Cutting a seven-site cluster with 14 bonds into fragments: lower bounds in the Hubbard model

The seven sites have one orbital each, and the 14 bonds are 1–2–…–7, 1–3, 1–4, 1–5, 1–6, 1–7, 2–7, 3–6 and 4–7. The Hamiltonian is H = −t Σ hᵢⱼ + U Σ nᵢ↑nᵢ↓, where hᵢⱼ = Σσ (c†ᵢσ cⱼσ + h.c.) hops along a bond. Here t = −1 and U = 4, so energies are in units of |t|.

We bound E₀, the lowest energy of this finite lattice model with six electrons, using interacting pieces of at most six sites.

Bounds are rounded outwards (lower ones down, upper ones up, after a tiny safety margin that can shift even round values), unless marked “about”. Gaps and percentages come from the printed numbers.

From above, the best determinant found, with Sᶻ = 1, gives −5.240 and a Lanczos vector of spin 0 over 1225 determinants gives E₀ ≤ −5.933, with a hopping energy of −8.00. For a lower bound, put xᵢ = nᵢ − 1 and qᵢ = xᵢ²/2. Since Σxᵢ = −1, the on-site terms equal 4Σqᵢ − 2, and any multiple μ(Σxᵢ + 1) can be subtracted. If H is cut into pieces, E₀ is at least the sum of their lowest eigenvalues, each taken over all electron numbers N and spins S (Anderson's bound).

Start with the triangles and squares. Each term is shared equally among those of the 13 pieces that contain it. Here μ = −1.2, which leaves a constant of −0.8. Like pieces share a row.

piece | how many | N, S | energy ≥
0.5h₁₂ + (1/3)(h₁₃ + h₂₃) + 0.5q₁ + q₂ + (4/7)q₃ + 0.15x₁ + 0.3x₂ + (6/35)x₃ | 4 | 3, 1/2 | −0.905
(1/3)(h₁₃ + h₁₄) + 0.25h₃₄ + 0.5q₁ + (4/7)(q₃ + q₄) + 0.15x₁ + (6/35)(x₃ + x₄) | 4 | 3, 1/2 | −0.682
(1/3)(h₂₃ + h₂₇) + 0.25(h₃₄ + h₄₇) + q₂ + (4/7)(q₃ + q₄ + q₇) + 0.3x₂ + (6/35)(x₃ + x₄ + x₇) | 4 | 4, 0 | −0.791
0.25(h₃₄ + h₃₆ + h₄₇ + h₆₇) + (4/7)(q₃ + q₄ + q₆ + q₇) + (6/35)(x₃ + x₄ + x₆ + x₇) | 1 | 4, 0 | −0.676

So E₀ ≥ −0.8 − 4×0.905 − 4×0.682 − 4×0.791 − 0.676 = −10.988. The pieces' ground states disagree: ⟨h₃₄⟩ is −0.92 in {3, 4, 6, 7} but −0.17 in {1, 3, 4} (the symmetry-averaged trial state has −0.31), and ⟨q₂⟩ is 0.120 in {2, 3, 4, 7} but 0.165 in {1, 2, 7} (the trial state has 0.126). Moving a little of a term to the piece where it contributes the higher energy raises the sum.

The next table tunes the shares, then adds a free-electron piece that spans the whole graph (its minimum is −Σ|one-electron levels|), and then lets overlapping pieces trade terms Sᵢ·Sⱼ, xᵢxⱼ and longer hops that cancel in the sum. Each entry has its own tuned μ.

pieces | how many | sites in each | equal | tuned | free piece | trades | gap/hopping energy | seconds
bonds | 14 | 2 | −20.356 | −20.147 | −8.645 | −8.645 | 34% | 0.3
connected triples | 29 | 3 | −14.173 | −11.002 | −7.937 | −7.837 | 24% | 1.1
triangles and squares | 13 | 3–4 | −10.959 | −9.690 | −7.888 | −7.652 | 21% | 0.5
connected sets of four | 33 | 4 | −10.686 | −8.978 | −7.672 | −7.346 | 18% | 2.4
fused triangles and squares (joined in pairs where they share a bond) | 6 | 5–6 | −7.873 | −7.171 | −7.049 | −6.422 | 6.1% | 6.7

For the fused triangles and squares, the three steps remove 36%, 6% and 32% of the equal shares' gap. Without the free piece, the tuned bonds and connected triples do worse than simply dropping U, which gives about −9.78.

Here is a whole certificate on the fused triangles and squares, with the shares from the column “free piece” rounded. Here μ = −1.17, which leaves a constant of −0.83. One piece is left with no terms. Copies are images under the symmetries of H. A piece's slack is its mean in the symmetry-averaged trial state less its bound.

piece | copies | N, S | energy ≥ | slack
0.37h₁₂ + 0.22(h₁₃ + h₁₇) + 0.25h₁₄ + 0.39(h₂₃ + h₂₇) + 0.31(h₃₄ + h₄₇) + q₁ + 2q₂ + 1.2(q₃ + q₇) + 1.59q₄ + 0.19x₁ + 0.56x₂ + 0.39(x₃ + x₄ + x₇) | 4 | 4, 1 | −0.909 | 0.189
0.01(q₃ + q₄ + q₆ + q₇) | 1 | 4, several spins | −0.001 | 0.007
0.26(h₁₂ + h₁₅) + 0.31(h₁₃ + h₁₄ + h₁₆ + h₁₇) + 0.22(h₂₃ + h₂₇ + h₄₅ + h₅₆) + 0.38(h₃₄ + h₃₆ + h₄₇ + h₆₇) + 0.41x₁ + 0.05(x₂ + x₅) | 1 | free | −2.623 | 0.394

So E₀ ≥ −0.83 − 4×0.909 − 0.001 − 2.623 = −7.090. The slacks of all copies add up to 1.157, which is this certificate's gap, and 65% of that lies in the piece on {1, 2, 3, 4, 7} and its images. The best entry in the table of all the cuts gives −6.422 ≤ E₀ ≤ −5.933.